# A lower bound for every wave function made of electron pairs in fixed orbitals: 6 electrons in 5 orbitals of dihydroxycarbene with its C–O3 bond stretched to 1.50 Å

Dihydroxycarbene (CH₂O₂, SMILES O[C]O, with its heavy atoms numbered from the left), with its C–O3 bond stretched from 1.29 to 1.50 Å. We keep 6 electrons in 5 localized RHF/6-31G orbitals, and freeze the other 18. Filled in the mean field: 1 = σ(C–O3), 2 = p(O3), 3 = sp(C). Empty: 4 = p(C), 5 = σ*(C–O3). Only h_pp and the Coulomb and exchange integrals are kept, as no others matter below.

H = Σ h_pq E_pq + ½ Σ (pq|rs) (E_pq E_rs − δ_qr E_ps), where E_pq = a†_p↑ a_q↑ + a†_p↓ a_q↓. It is defined by these rounded integrals, in units of 5 millihartree, with h_pq = h_qp and (pq|rs) = (qp|rs) = (rs|pq). Any others are zero.
h11 = −741, h22 = −609, h33 = −510, h44 = −470, h55 = −524
(11|11) = 157, (11|22) = 125, (11|33) = 80, (11|44) = 89, (11|55) = 129, (22|22) = 143, (22|33) = 60, (22|44) = 70, (22|55) = 102, (33|33) = 134, (33|44) = 106, (33|55) = 97, (44|44) = 113, (44|55) = 101, (55|55) = 127
(12|12) = 12, (13|13) = 3, (14|14) = 3, (15|15) = 34, (23|23) = 1, (24|24) = 9, (25|25) = 4, (34|34) = 16, (35|35) = 10, (45|45) = 6

Proved bounds are rounded outwards, the gaps between them come from the printed numbers, and a number after “at most” is rounded up. Means, estimates and other approximate numbers below are rounded one at a time, so a list of them can miss its exact total in the last digit, and one that shows as zero may just be small.

Let E be the lowest energy of 6 electrons among states in which each of these orbitals is either empty or doubly occupied (seniority zero). They include perfect pairing, the antisymmetrized geminal power and pair coupled cluster in these orbitals, so a lower bound on E limits the expectation value of H in any of those wave functions.

## Pairs as hard-core bosons

Let b_p = a_p↓ a_p↑ and N_p = b_p†b_p, which is 0 or 1. The b of different orbitals commute, and b_p b_p† = 1 − N_p. On these states
H = Σ_p (2 h_pp + (pp|pp)) N_p + Σ_{p<q} (4 (pp|qq) − 2 K_pq) N_p N_q + Σ_{p<q} K_pq (b_p†b_q + b_q†b_p),
with K_pq = (pq|pq). Count departures from the mean-field state Φ by x_i = 1 − N_i for its filled orbitals and x_a = N_a for its empty ones. Then the first two sums are
D = −2258 + 535 x1 + 361 x2 + 334 x3 + 177 x4 + 295 x5 + 476 x1x2 + 314 x1x3 − 350 x1x4 − 448 x1x5 + 238 x2x3 − 262 x2x4 − 400 x2x5 − 392 x3x4 − 368 x3x5 + 392 x4x5

## A trial state

Moving a pair from i to a raises D by some Δ. If that were the only excitation, it would have the amplitude −t, with t = K/(Δ/2 + √(Δ²/4 + K²)), and would lower the energy by K t. These are the main ones.

| i → a | K | Δ | t | K t |
| --- | --- | --- | --- | --- |
| 1 → 4 | 3 | 362 | 0.008 | 0.02 |
| 1 → 5 | 34 | 382 | 0.0883 | 3.00 |
| 2 → 4 | 9 | 276 | 0.0326 | 0.29 |
| 2 → 5 | 4 | 256 | 0.016 | 0.06 |
| 3 → 4 | 16 | 119 | 0.132 | 2.11 |
| 3 → 5 | 10 | 261 | 0.038 | 0.38 |

Tuning the amplitudes numerically for the lowest energy gives
ψ = exp(−0.01 b4†b1 − 0.09 b5†b1 − 0.03 b4†b2 − 0.01 b5†b2 − 0.13 b4†b3 − 0.03 b5†b3) Φ.
Summing exactly over its 10 configurations gives ⟨x⟩ ≈ (0.008, 0.001, 0.017, 0.018, 0.009). D has the mean −2252.42 and the hops −11.29, both rounded up, so E ≤ −2263.71.

## A nearly linear bound on D

The squares will need a positive multiple of each x, so first get rid of most of D's products. They are large, but they are nearly those of the square of the total charge. With y_i = −x_i and y_a = x_a, the sum Σ y is zero, so we may subtract (Σ λ_p y_p)(Σ y). That takes λ_p + λ_q from the coefficient of each y_p y_q, and λ_p from that of x_p, as x² = x. If every y_p y_q had the same coefficient, taking each λ to be half of it would remove them all. In general we tune the λ numerically for the best final bound, together with the bounds on the products that remain. That tuning allows the square of any combination of the b, or of the b†, and not only the simpler squares in the next section. Tuning the λ, with general squares and nothing rounded, reaches a lower bound of about −2264.09 (computed, not proved). With
λ = (200, 118, 120, 144, 248),
D = −2258 + 335 x1 + 243 x2 + 214 x3 + 33 x4 + 47 x5 + 158 x1x2 − 6 x1x3 − 6 x1x4 − 34 x2x5 − 128 x3x4
Drop the positive products. Bound each negative one by its own x, using x_p (1 − x_q) ≥ 0:
−6 x1x3 ≥ −6 x1, −6 x1x4 ≥ −6 x1, −34 x2x5 ≥ −34 x2, −128 x3x4 ≥ −74 x3 − 54 x4
That leaves
D ≥ −2258 + 323 x1 + 209 x2 + 140 x3 − 21 x4 + 47 x5

## Squares that vanish to first order

To first order in its amplitudes, a state like ψ is annihilated by B_i = b_i† + Σ_a t_ia b_a† and by B_a = b_a + Σ_i t_ia b_i. Subtract Σ z_p B_p†B_p from H. That removes the hop between i and a exactly if t_ia = K_ia/(z_i + z_a). The squares of the B also contain z_p x_p + r_p (1 − x_p), where r_p = Σ_q z_q t_pq², which we round up, and the r are what lowers the bound. A hop c between two filled or two empty orbitals becomes a square when |c| (x_p + x_q) is added, so that is taken from the x too. The z should be as large as all this allows. Subtracting μ Σ y trades the filled orbitals' coefficients against the empty ones'. The numerically tuned value μ = −82 leaves room for
z = (228.1, 114.9, 56.7, 57.1, 126)
B1 = b1† + (3/285.2) b4† + (34/354.1) b5†
B2 = b2† + (9/172) b4† + (4/240.9) b5†
B3 = b3† + (16/113.8) b4† + (10/182.7) b5†
B4 = b4 + (3/285.2) b1 + (9/172) b2 + (16/113.8) b3
B5 = b5 + (34/354.1) b1 + (4/240.9) b2 + (10/182.7) b3

The squares' cross terms also change the hops between two filled or two empty orbitals, to c = K_pq − Σ_s z_s t_ps t_qs. The table below adds up their unrounded sizes for each orbital, and rounds up. The c are about
11.77 for 1–2, 2.25 for 1–3, 0.47 for 2–3, 5.23 for 4–5

| orbital | coefficient of x, with μ | z | r | sizes of its leftover hops | what is left |
| --- | --- | --- | --- | --- | --- |
| 1 | 241 | 228.1 | 1.168 | 14.03 | 0.038 |
| 2 | 127 | 114.9 | 0.192 | 12.24 | 0.052 |
| 3 | 58 | 56.7 | 1.507 | 2.72 | 0.087 |
| 4 | 61 | 57.1 | 1.461 | 5.24 | 0.121 |
| 5 | 129 | 126 | 2.305 | 5.24 | 0.065 |

No leftover is negative. Hence E ≥ −2258 − 1.168 − 0.192 − 1.507 − 1.461 − 2.305 = −2264.633.

The lower bound is at most 0.93 below the upper bound. Evaluating each nonnegative part in ψ shows where that slack lies.

| part | slack |
| --- | --- |
| the squares for the filled orbitals | 0.12 |
| the squares for the empty orbitals | 0.14 |
| the squares for the leftover hops | 0.41 |
| the products that were dropped or bounded | 0.24 |
| the leftover terms in x, and rounding | 0.01 |
| rounding of the total and of the rows above | 0.01 |

## Putting the other hops to work

A hop K between two filled or two empty orbitals was paid for by the plain square of b_p + b_q or its adjoint, which doesn't vanish on ψ. Use the square of B_p + B_q instead. It pays for part of the main hops as well, and should win back up to about K Σ_s (t_ps + t_qs)².

| hop | K | estimated gain |
| --- | --- | --- |
| 1–2 | 12 | 0.20 |
| 1–3 | 3 | 0.14 |
| 2–3 | 1 | 0.04 |
| 4–5 | 6 | 0.33 |

Do this for 1–2, 1–3, 2–3 and 4–5. So subtract Σ Z_pq B_p†B_q, where the matrix Z has z on its diagonal and these K off it, and is positive definite. The amplitudes must now solve Σ_j Z_ij t_ja + Σ_b t_ib Z_ba = K_ia, and r_p = Σ t_pq Z_qs t_sp. With μ = −81, take
z = (242.2, 127.5, 59.2, 60.6, 129.5)
B1 = b1† + 0.005 b4† + 0.0907 b5†
B2 = b2† + 0.0465 b4† + 0.0101 b5†
B3 = b3† + 0.1307 b4† + 0.0473 b5†
B4 = b4 + 0.005 b1 + 0.0465 b2 + 0.1307 b3
B5 = b5 + 0.0907 b1 + 0.0101 b2 + 0.0473 b3

The squares' cross terms also change the hops between two filled or two empty orbitals, to c = K_pq − Z_pq − Σ t_ps Z_su t_uq. The table below adds up their unrounded sizes for each orbital, and rounds up. The c are about
−0.16 for 1–2, −0.67 for 1–3, −0.45 for 2–3, −0.63 for 4–5

| orbital | coefficient of x, with μ | z | r | sizes of its leftover hops | what is left |
| --- | --- | --- | --- | --- | --- |
| 1 | 242 | 242.2 | 1.073 | 0.83 | 0.043 |
| 2 | 128 | 127.5 | 0.15 | 0.61 | 0.04 |
| 3 | 59 | 59.2 | 1.4 | 1.12 | 0.08 |
| 4 | 60 | 60.6 | 1.315 | 0.63 | 0.085 |
| 5 | 128 | 129.5 | 2.187 | 0.63 | 0.057 |

No leftover is negative. Rounding the amplitudes leaves hops between filled and empty orbitals whose sizes add up to at most 0.039. Hence E ≥ −2258 − 1.073 − 0.15 − 1.4 − 1.315 − 2.187 − 0.039 = −2264.164.

The lower bound is at most 0.46 below the upper bound. Evaluating each nonnegative part in ψ shows where that slack lies.

| part | slack |
| --- | --- |
| the squares for the filled orbitals | 0.06 |
| the squares for the empty orbitals | 0.07 |
| the squares for the leftover hops | 0.03 |
| the products that were dropped or bounded | 0.24 |
| the leftover terms in x, and rounding | 0.05 |
| rounding of the total and of the rows above | 0.01 |

## Testing a natural-orbital functional

Piris's functional PNOF7 prescribes the means of x_p x_q and b_p†b_q directly, without a wave function. Pair the orbitals as 1–5 and 3–4, and let φ_p = √(⟨x_p⟩(1 − ⟨x_p⟩)). The two orbitals of a pair are excited together, with ⟨b_i†b_a⟩ = −φ_i. Orbitals of different pairs are excited independently, and yet have ⟨b_p†b_q⟩ = −φ_p φ_q. With ⟨x⟩ = 0.009 and 0.022 for the pairs, which is near its minimum, and 0 for any other orbital, its energy is about −2263.67. That is above the proved bound, so this test doesn't rule these means out.

## Result

So, rounding outwards, −2264.17 ≤ E ≤ −2263.71 is proved for this Hamiltonian. The window is 0.46 wide (about 2.3 millihartree), against the 5.71 by which the upper bound lies below the mean-field determinant. Diagonalizing in floating point gives E ≈ −2263.73, which isn't part of the proof.

# The same method for 6 electrons in 5 orbitals of dihydroxycarbene with its C–O3 bond stretched to 2.05 Å

Dihydroxycarbene (CH₂O₂, SMILES O[C]O, with its heavy atoms numbered from the left), with its C–O3 bond stretched from 1.29 to 2.05 Å. Bond lengths in Å: O1–C 1.29. We keep 6 electrons in 5 localized RHF/6-31G orbitals, and freeze the other 18. Filled in the mean field: 1 = σ(C–O3), 2 = p(O3), 3 = sp(C). Empty: 4 = π*(O1–C), 5 = σ*(C–O3). Only h_pp and the Coulomb and exchange integrals are kept, as no others matter below.

H = Σ h_pq E_pq + ½ Σ (pq|rs) (E_pq E_rs − δ_qr E_ps), where E_pq = a†_p↑ a_q↑ + a†_p↓ a_q↓. It is defined by these rounded integrals, in units of 5 millihartree, with h_pq = h_qp and (pq|rs) = (qp|rs) = (rs|pq). Any others are zero.
h11 = −594, h22 = −559, h33 = −484, h44 = −410, h55 = −464
(11|11) = 128, (11|22) = 117, (11|33) = 67, (11|44) = 67, (11|55) = 93, (22|22) = 149, (22|33) = 49, (22|44) = 50, (22|55) = 77, (33|33) = 133, (33|44) = 109, (33|55) = 101, (44|44) = 115, (44|55) = 96, (55|55) = 107
(12|12) = 8, (13|13) = 4, (14|14) = 2, (15|15) = 28, (24|24) = 3, (25|25) = 2, (34|34) = 19, (35|35) = 15, (45|45) = 5

Let E be the lowest energy of 6 electrons among states in which each of these orbitals is either empty or doubly occupied (seniority zero).

## Pairs as hard-core bosons

On these states
H = Σ_p (2 h_pp + (pp|pp)) N_p + Σ_{p<q} (4 (pp|qq) − 2 K_pq) N_p N_q + Σ_{p<q} K_pq (b_p†b_q + b_q†b_p),
with K_pq = (pq|pq). Count departures from the mean-field state Φ by x_i = 1 − N_i for its filled orbitals and x_a = N_a for its empty ones. Then the first two sums are
D = −1956 + 348 x1 + 321 x2 + 379 x3 + 151 x4 + 173 x5 + 452 x1x2 + 260 x1x3 − 264 x1x4 − 316 x1x5 + 196 x2x3 − 194 x2x4 − 304 x2x5 − 398 x3x4 − 374 x3x5 + 374 x4x5

## A trial state

| i → a | K | Δ | t | K t |
| --- | --- | --- | --- | --- |
| 1 → 4 | 2 | 235 | 0.009 | 0.02 |
| 1 → 5 | 28 | 205 | 0.13413 | 3.76 |
| 2 → 4 | 3 | 278 | 0.011 | 0.03 |
| 2 → 5 | 2 | 190 | 0.011 | 0.02 |
| 3 → 4 | 19 | 132 | 0.141 | 2.68 |
| 3 → 5 | 15 | 178 | 0.084 | 1.26 |

Tuning the amplitudes numerically for the lowest energy gives
ψ = exp(−0.13 b5†b1 − 0.01 b4†b2 − 0.14 b4†b3 − 0.07 b5†b3) Φ.
Summing exactly over its 8 configurations gives ⟨x⟩ ≈ (0.017, 0.000, 0.024, 0.019, 0.021). D has the mean −1949.22 and the hops −14.23, both rounded up, so E ≤ −1963.45.

## A nearly linear bound on D

With y_i = −x_i and y_a = x_a, the sum Σ y is zero, so we may subtract (Σ λ_p y_p)(Σ y). Tuning the λ, with general squares and nothing rounded, reaches a lower bound of about −1963.64 (computed, not proved). With
λ = (102, 36, 160, 160, 214),
D = −1956 + 246 x1 + 285 x2 + 219 x3 − 9 x4 − 41 x5 + 314 x1x2 − 2 x1x3 − 2 x1x4 + 2 x2x4 − 54 x2x5 − 78 x3x4
Keep each positive product k_ia x_i x_a whose filled and empty orbitals are joined by a hop, and drop the other positive products. Bound each negative one by its own x, using x_p (1 − x_q) ≥ 0:
−2 x1x3 ≥ −2 x1, −2 x1x4 ≥ −2 x1, −54 x2x5 ≥ −54 x2, −78 x3x4 ≥ −78 x4
That leaves
D ≥ −1956 + 242 x1 + 231 x2 + 219 x3 − 87 x4 − 41 x5 + 2 x2x4

## Squares that vanish to first order

Subtract Σ z_p B_p†B_p from H. Subtract the square of b_i†b_a + t_ia too, with the weight k_ia, which uses up a kept product and costs k_ia t_ia². That removes the hop between i and a exactly if t_ia = K_ia/(z_i + z_a + k_ia). The numerically tuned value μ = −154 leaves room for
z = (80, 68.9, 64.3, 64.4, 111.1)
B1 = b1† + (2/144.4) b4† + (28/191.1) b5†
B2 = b2† + (3/135.3) b4† + (2/180) b5†
B3 = b3† + (19/128.7) b4† + (15/175.4) b5†
B4 = b4 + (2/144.4) b1 + (3/135.3) b2 + (19/128.7) b3
B5 = b5 + (28/191.1) b1 + (2/180) b2 + (15/175.4) b3

The squares' cross terms also change the hops between two filled or two empty orbitals, to c = K_pq − Σ_s z_s t_ps t_qs. The table below adds up their unrounded sizes for each orbital, and rounds up. The c are about
7.80 for 1–2, 2.48 for 1–3, −0.32 for 2–3, 4.01 for 4–5

| orbital | coefficient of x, with μ | z | r | sizes of its leftover hops | what is left |
| --- | --- | --- | --- | --- | --- |
| 1 | 88 | 80 | 2.398 | 10.28 | 0.118 |
| 2 | 77 | 68.9 | 0.046 | 8.12 | 0.026 |
| 3 | 65 | 64.3 | 2.217 | 2.8 | 0.117 |
| 4 | 67 | 64.4 | 1.451 | 4.01 | 0.041 |
| 5 | 113 | 111.1 | 2.197 | 4.01 | 0.087 |

No leftover is negative. The terms k t² add up to at most 0.001. Hence E ≥ −1956 − 2.398 − 0.046 − 2.217 − 1.451 − 2.197 − 0.001 = −1964.31.

The lower bound is at most 0.86 below the upper bound.

| part | slack |
| --- | --- |
| the squares for the filled orbitals | 0.10 |
| the squares for the empty orbitals | 0.14 |
| the squares for the leftover hops | 0.52 |
| the squares of the b_i†b_a + t | 0.00 |
| the products that were dropped or bounded | 0.08 |
| the leftover terms in x, and rounding | 0.01 |
| rounding of the total and of the rows above | 0.01 |

## Putting the other hops to work

A hop K between two filled or two empty orbitals was paid for by the plain square of b_p + b_q or its adjoint, which doesn't vanish on ψ. Use the square of B_p + B_q instead.

| hop | K | estimated gain |
| --- | --- | --- |
| 1–2 | 8 | 0.21 |
| 1–3 | 4 | 0.32 |
| 4–5 | 5 | 0.41 |

Do this for 1–2, 1–3 and 4–5. So subtract Σ Z_pq B_p†B_q, where the matrix Z has z on its diagonal and these K off it, and is positive definite. The amplitudes must now solve Σ_j Z_ij t_ja + Σ_b t_ib Z_ba + k_ia t_ia = K_ia, and r_p = Σ t_pq Z_qs t_sp. With μ = −153, take
z = (89.6, 77.6, 66.4, 66.4, 113.2)
B1 = b1† + 0.0038 b4† + 0.1363 b5†
B2 = b2† + 0.0202 b4† + 0.0042 b5†
B3 = b3† + 0.1401 b4† + 0.0766 b5†
B4 = b4 + 0.0038 b1 + 0.0202 b2 + 0.1401 b3
B5 = b5 + 0.1363 b1 + 0.0042 b2 + 0.0766 b3

The squares' cross terms also change the hops between two filled or two empty orbitals, to c = K_pq − Z_pq − Σ t_ps Z_su t_uq. The table below adds up their unrounded sizes for each orbital, and rounds up. The c are about
−0.08 for 1–2, −1.31 for 1–3, −0.24 for 2–3, −0.87 for 4–5

| orbital | coefficient of x, with μ | z | r | sizes of its leftover hops | what is left |
| --- | --- | --- | --- | --- | --- |
| 1 | 89 | 89.6 | 2.11 | 1.4 | 0.11 |
| 2 | 78 | 77.6 | 0.03 | 0.32 | 0.11 |
| 3 | 66 | 66.4 | 2.075 | 1.55 | 0.125 |
| 4 | 66 | 66.4 | 1.342 | 0.87 | 0.072 |
| 5 | 112 | 113.2 | 2.149 | 0.87 | 0.079 |

No leftover is negative. Rounding the amplitudes leaves hops between filled and empty orbitals whose sizes add up to at most 0.019. The terms k t² add up to at most 0.001. Hence E ≥ −1956 − 2.11 − 0.03 − 2.075 − 1.342 − 2.149 − 0.019 − 0.001 = −1963.726.

The lower bound is at most 0.28 below the upper bound.

| part | slack |
| --- | --- |
| the squares for the filled orbitals | 0.05 |
| the squares for the empty orbitals | 0.06 |
| the squares for the leftover hops | 0.06 |
| the squares of the b_i†b_a + t | 0.00 |
| the products that were dropped or bounded | 0.08 |
| the leftover terms in x, and rounding | 0.03 |

## Testing a natural-orbital functional

Piris's functional PNOF7 prescribes the means of x_p x_q and b_p†b_q directly, without a wave function. Pair the orbitals as 1–5 and 3–4, and let φ_p = √(⟨x_p⟩(1 − ⟨x_p⟩)). With ⟨x⟩ = 0.023 and 0.028 for the pairs, which is near its minimum, and 0 for any other orbital, its energy is about −1963.54. That is above the proved bound, so this test doesn't rule these means out.

## Result

So, rounding outwards, −1963.73 ≤ E ≤ −1963.45 is proved for this Hamiltonian. The window is 0.28 wide (about 1.4 millihartree), against the 7.45 by which the upper bound lies below the mean-field determinant. Diagonalizing in floating point gives E ≈ −1963.47, which isn't part of the proof.

# The same method for 6 electrons in 5 orbitals of dihydroxycarbene with its C–O3 bond stretched to 2.95 Å

Dihydroxycarbene (CH₂O₂, SMILES O[C]O, with its heavy atoms numbered from the left), with its C–O3 bond stretched from 1.29 to 2.95 Å. Bond lengths in Å: O1–C 1.29. We keep 6 electrons in 5 localized RHF/6-31G orbitals, and freeze the other 18. Filled in the mean field: 1 = σ(C–O3), 2 = p(O3), 3 = s(C). Empty: 4 = π*(O1–C), 5 = σ*(C–O3). Only h_pp and the Coulomb and exchange integrals are kept, as no others matter below.

H = Σ h_pq E_pq + ½ Σ (pq|rs) (E_pq E_rs − δ_qr E_ps), where E_pq = a†_p↑ a_q↑ + a†_p↓ a_q↓. It is defined by these rounded integrals, in units of 5 millihartree, with h_pq = h_qp and (pq|rs) = (qp|rs) = (rs|pq). Any others are zero.
h11 = −489, h22 = −514, h33 = −444, h44 = −359, h55 = −402
(11|11) = 108, (11|22) = 112, (11|33) = 52, (11|44) = 49, (11|55) = 69, (22|22) = 151, (22|33) = 36, (22|44) = 34, (22|55) = 58, (33|33) = 131, (33|44) = 110, (33|55) = 99, (44|44) = 115, (44|55) = 93, (55|55) = 97
(12|12) = 6, (13|13) = 4, (14|14) = 1, (15|15) = 28, (25|25) = 2, (34|34) = 19, (35|35) = 16, (45|45) = 5

Let E be the lowest energy of 6 electrons among states in which each of these orbitals is either empty or doubly occupied (seniority zero).

## Pairs as hard-core bosons

On these states
H = Σ_p (2 h_pp + (pp|pp)) N_p + Σ_{p<q} (4 (pp|qq) − 2 K_pq) N_p N_q + Σ_{p<q} K_pq (b_p†b_q + b_q†b_p),
with K_pq = (pq|pq). Count departures from the mean-field state Φ by x_i = 1 − N_i for its filled orbitals and x_a = N_a for its empty ones. Then the first two sums are
D = −1724 + 234 x1 + 297 x2 + 413 x3 + 129 x4 + 105 x5 + 436 x1x2 + 200 x1x3 − 194 x1x4 − 220 x1x5 + 144 x2x3 − 136 x2x4 − 228 x2x5 − 402 x3x4 − 364 x3x5 + 362 x4x5

## A trial state

| i → a | K | Δ | t | K t |
| --- | --- | --- | --- | --- |
| 1 → 4 | 1 | 169 | 0.006 | 0.01 |
| 1 → 5 | 28 | 119 | 0.2235 | 6.26 |
| 2 → 5 | 2 | 174 | 0.011 | 0.02 |
| 3 → 4 | 19 | 140 | 0.133 | 2.53 |
| 3 → 5 | 16 | 154 | 0.1028 | 1.64 |

Tuning the amplitudes numerically for the lowest energy gives
ψ = exp(−0.22 b5†b1 − 0.13 b4†b3 − 0.09 b5†b3) Φ.
Summing exactly over its 5 configurations gives ⟨x⟩ ≈ (0.046, 0.000, 0.024, 0.016, 0.053). D has the mean −1715.07 and the hops −18.91, both rounded up, so E ≤ −1733.98.

## A nearly linear bound on D

With y_i = −x_i and y_a = x_a, the sum Σ y is zero, so we may subtract (Σ λ_p y_p)(Σ y). Tuning the λ, with general squares and nothing rounded, reaches a lower bound of about −1734.13 (computed, not proved). With
λ = (26, −30, 174, 168, 194),
D = −1724 + 208 x1 + 327 x2 + 239 x3 − 39 x4 − 89 x5 + 440 x1x2 + 2 x2x4 − 64 x2x5 − 60 x3x4 + 4 x3x5
Keep each positive product k_ia x_i x_a whose filled and empty orbitals are joined by a hop, and drop the other positive products. Bound each negative one by its own x, using x_p (1 − x_q) ≥ 0:
−64 x2x5 ≥ −64 x2, −60 x3x4 ≥ −60 x4
That leaves
D ≥ −1724 + 208 x1 + 263 x2 + 239 x3 − 99 x4 − 89 x5 + 4 x3x5

## Squares that vanish to first order

Subtract Σ z_p B_p†B_p from H. Subtract the square of b_i†b_a + t_ia too, with the weight k_ia, which uses up a kept product and costs k_ia t_ia². That removes the hop between i and a exactly if t_ia = K_ia/(z_i + z_a + k_ia). The numerically tuned value μ = −152 leaves room for
z = (51.5, 105, 86.2, 50.9, 63.3)
B1 = b1† + (1/102.4) b4† + (28/114.8) b5†
B2 = b2† + (2/168.3) b5†
B3 = b3† + (19/137.1) b4† + (16/153.5) b5†
B4 = b4 + (1/102.4) b1 + (19/137.1) b3
B5 = b5 + (28/114.8) b1 + (2/168.3) b2 + (16/153.5) b3

The squares' cross terms also change the hops between two filled or two empty orbitals, to c = K_pq − Σ_s z_s t_ps t_qs. The table below adds up their unrounded sizes for each orbital, and rounds up. The c are about
5.82 for 1–2, 2.32 for 1–3, −0.08 for 2–3, 3.63 for 4–5

| orbital | coefficient of x, with μ | z | r | sizes of its leftover hops | what is left |
| --- | --- | --- | --- | --- | --- |
| 1 | 56 | 51.5 | 3.771 | 8.14 | 0.131 |
| 2 | 111 | 105 | 0.009 | 5.9 | 0.109 |
| 3 | 87 | 86.2 | 1.666 | 2.41 | 0.056 |
| 4 | 53 | 50.9 | 1.661 | 3.64 | 0.121 |
| 5 | 63 | 63.3 | 4.016 | 3.64 | 0.076 |

No leftover is negative. The terms k t² add up to at most 0.044. Hence E ≥ −1724 − 3.771 − 0.009 − 1.666 − 1.661 − 4.016 − 0.044 = −1735.167.

The lower bound is at most 1.19 below the upper bound.

| part | slack |
| --- | --- |
| the squares for the filled orbitals | 0.12 |
| the squares for the empty orbitals | 0.18 |
| the squares for the leftover hops | 0.85 |
| the squares of the b_i†b_a + t | 0.01 |
| the products that were dropped or bounded | 0.00 |
| the leftover terms in x, and rounding | 0.02 |
| rounding of the total and of the rows above | 0.01 |

## Putting the other hops to work

A hop K between two filled or two empty orbitals was paid for by the plain square of b_p + b_q or its adjoint, which doesn't vanish on ψ. Use the square of B_p + B_q instead.

| hop | K | estimated gain |
| --- | --- | --- |
| 1–2 | 6 | 0.39 |
| 1–3 | 4 | 0.57 |
| 4–5 | 5 | 0.62 |

Do this for 1–2, 1–3 and 4–5. So subtract Σ Z_pq B_p†B_q, where the matrix Z has z on its diagonal and these K off it, and is positive definite. The amplitudes must now solve Σ_j Z_ij t_ja + Σ_b t_ib Z_ba + k_ia t_ia = K_ia, and r_p = Σ t_pq Z_qs t_sp. With μ = −138, take
z = (71.3, 124.9, 101, 39.4, 52.3)
B1 = b1† − 0.0059 b4† + 0.2236 b5†
B2 = b2† + 0.0001 b4† + 0.0037 b5†
B3 = b3† + 0.1322 b4† + 0.0918 b5†
B4 = b4 − 0.0059 b1 + 0.0001 b2 + 0.1322 b3
B5 = b5 + 0.2236 b1 + 0.0037 b2 + 0.0918 b3

The squares' cross terms also change the hops between two filled or two empty orbitals, to c = K_pq − Z_pq − Σ t_ps Z_su t_uq. The table below adds up their unrounded sizes for each orbital, and rounds up. The c are about
−0.04 for 1–2, −1.19 for 1–3, −0.02 for 2–3, −1.25 for 4–5

| orbital | coefficient of x, with μ | z | r | sizes of its leftover hops | what is left |
| --- | --- | --- | --- | --- | --- |
| 1 | 70 | 71.3 | 2.604 | 1.24 | 0.064 |
| 2 | 125 | 124.9 | 0.001 | 0.07 | 0.031 |
| 3 | 101 | 101 | 1.251 | 1.21 | 0.041 |
| 4 | 39 | 39.4 | 1.762 | 1.25 | 0.112 |
| 5 | 49 | 52.3 | 4.592 | 1.25 | 0.042 |

No leftover is negative. Rounding the amplitudes leaves hops between filled and empty orbitals whose sizes add up to at most 0.02. The terms k t² add up to at most 0.034. Hence E ≥ −1724 − 2.604 − 0.001 − 1.251 − 1.762 − 4.592 − 0.02 − 0.034 = −1734.264.

The lower bound is at most 0.29 below the upper bound.

| part | slack |
| --- | --- |
| the squares for the filled orbitals | 0.06 |
| the squares for the empty orbitals | 0.08 |
| the squares for the leftover hops | 0.10 |
| the squares of the b_i†b_a + t | 0.01 |
| the products that were dropped or bounded | 0.00 |
| the leftover terms in x, and rounding | 0.03 |
| rounding of the total and of the rows above | 0.01 |

## Testing a natural-orbital functional

Piris's functional PNOF7 prescribes the means of x_p x_q and b_p†b_q directly, without a wave function. Pair the orbitals as 1–5 and 3–4, and let φ_p = √(⟨x_p⟩(1 − ⟨x_p⟩)). With ⟨x⟩ = 0.061 and 0.029 for the pairs, which is near its minimum, and 0 for any other orbital, its energy is about −1734.54. That is below the bound, so no paired state has these means, and some part of the proof must be negative for them.

| part | value for PNOF7 |
| --- | --- |
| the squares for the filled orbitals | −0.24 |
| the squares for the empty orbitals | −0.50 |
| the squares for the leftover hops | 0.42 |
| the squares of the b_i†b_a + t | 0.01 |
| the products that were dropped or bounded | 0.00 |
| the leftover terms in x, and rounding | 0.03 |

## Result

So, rounding outwards, −1734.27 ≤ E ≤ −1733.98 is proved for this Hamiltonian. The window is 0.29 wide (about 1.4 millihartree), against the 9.98 by which the upper bound lies below the mean-field determinant. Diagonalizing in floating point gives E ≈ −1733.99, which isn't part of the proof.